A wire network of five cells at flux 3/8 per square

1 2 3 ·
1 4 5 5
5 5 5 5
5 5 5 ·

Equal digits mark the unit squares of one cell, and thin wires follow the cells' outlines. With f = 3/8 flux quanta per square, bound the lowest eigenvalue λ of (−i d/ds − a)², where a is the vector potential along a wire and junctions are Kirchhoff. In a superconductor, λ sets the Little–Parks shift of Tc.

Bounds are rounded outwards (lower ones down, upper ones up). Percentages come from the printed bounds.

From the picture's lower left corner, the junctions are at A(1, 4), B(2, 4), C(1, 3), D(2, 3), E(3, 3), F(0, 2), G(1, 2). A ring of length P whose flux is δ from an integer costs at least (2πδ/P)². Share out each wire's kinetic energy among rings:

cells enclosed | wires | P | flux | level | share | share×level ≥
3 | BD BE DE | 4 | 3/8 | 9π²/256 | 1/2 | 0.1734
4 | CD CG DG | 4 | 3/8 | 9π²/256 | 1/2 | 0.1734
1, 2, 4 | AB AF BD DG FG | 8 | 3/2 | π²/64 | 1/2 | 0.0771
1, 4, 5 | AC AF CD DE EF | 16 | 9/2 | π²/256 | 1/2 | 0.0192
2, 3, 4, 5 | AB AC BE CG EF FG | 16 | 9/2 | π²/256 | 1/2 | 0.0192

No wire's shares may exceed 1 in all, and each wire collects share×level from every ring through it. The phase θ is for later.

wire | cells beside it | ℓ | θ = 2πf∫x dy | share used | cost per probability
AB | 2 | 1 | 0 | 1 | 0.0771 + 0.0192 = 0.0963
AC | 1, 2 | 1 | −3π/4 | 1 | 0.0192 + 0.0192 = 0.0384
AF | 1 | 3 | 0 | 1 | 0.0771 + 0.0192 = 0.0963
BD | 2, 3 | 1 | −3π/2 | 1 | 0.1734 + 0.0771 = 0.2505
BE | 3 | 2 | −9π/4 | 1 | 0.1734 + 0.0192 = 0.1926
CD | 2, 4 | 1 | 0 | 1 | 0.1734 + 0.0192 = 0.1926
CG | 1, 4 | 1 | −3π/4 | 1 | 0.1734 + 0.0192 = 0.1926
DE | 3, 5 | 1 | 0 | 1 | 0.1734 + 0.0192 = 0.1926
DG | 4, 5 | 2 | −3π/2 | 1 | 0.1734 + 0.0771 = 0.2505
EF | 5 | 10 | −33π/4 | 1 | 0.0192 + 0.0192 = 0.0384
FG | 1, 5 | 1 | 0 | 1 | 0.0771 + 0.0192 = 0.0963

The cheapest wire bounds the whole, so λ ≥ 0.0384, set by AC and EF. From above, London's trial state has constant modulus. If its phase winds (1, 1, 0, 0, 3) times around the cells, its loop currents 2πj obey Kirchhoff's equations, with lengths as resistances and winding − flux as the source:

6j₁ − j₂ − j₄ − j₅ = 1 − 3/4
−j₁ + 4j₂ − j₃ − j₄ = 1 − 3/8
−j₂ + 4j₃ − j₅ = −3/8
−j₁ − j₂ + 4j₄ − 2j₅ = −3/8
−j₁ − j₃ − 2j₄ + 14j₅ = 3 − 27/8

Thus j ≈ (0.04619, 0.13331, −0.06997, −0.06797, −0.03819), and Σj×(right side) ≈ 0.16092. Times 4π², over the total length 24, this gives λ ≤ 0.2648. The windings (1, 0, 0, 0, 4) give the next-lowest value, 0.2710.

Solving on each wire gives an exact count. The levels below k² number Σ⌊kℓ/π⌋ plus the negative pivots of the Hermitian matrix with diagonal Σ cot kℓ and off-diagonals −Σexp(iθ)/sin kℓ.

Here every kℓ is below π, so only the pivots count.

k | pivots, A to G | count
0.2553 | 8.70, 7.65, 9.27, 10.0, 2.50, 1.69, 0.011 | 0
0.2554 | 8.70, 7.64, 9.26, 10.0, 2.50, 1.68, −0.034 | 1

The count gives 0.065178 ≤ λ ≤ 0.065230. The rings reach 59% of that upper bound, and London's exceeds it by 306%.

The three methods at this and other fields:

flux f | rings' bound, best shares | λ | London's bound | windings
1/12 | 0.0109 | 0.0266 to 0.0267 | 0.0308 | (0, 0, 0, 0, 1)
1/6 | 0.0421 | 0.0611 to 0.0612 | 0.123 | (0, 0, 0, 0, 2)
1/4 | 0.0472 | 0.0653 to 0.0654 | 0.170 | (1, 0, 0, 0, 2)
1/3 | 0.0214 | 0.0622 to 0.0623 | 0.226 | (1, 0, 0, 0, 3)
3/8 | 0.0385 | 0.065178 to 0.065230 | 0.265 | (1, 1, 0, 0, 3)
5/12 | 0.0267 | 0.0603 to 0.0604 | 0.222 | (1, 1, 0, 0, 4)
1/2 | 0.0468 | 0.0603 to 0.0604 | 0.240 | (1, 0, 1, 1, 4)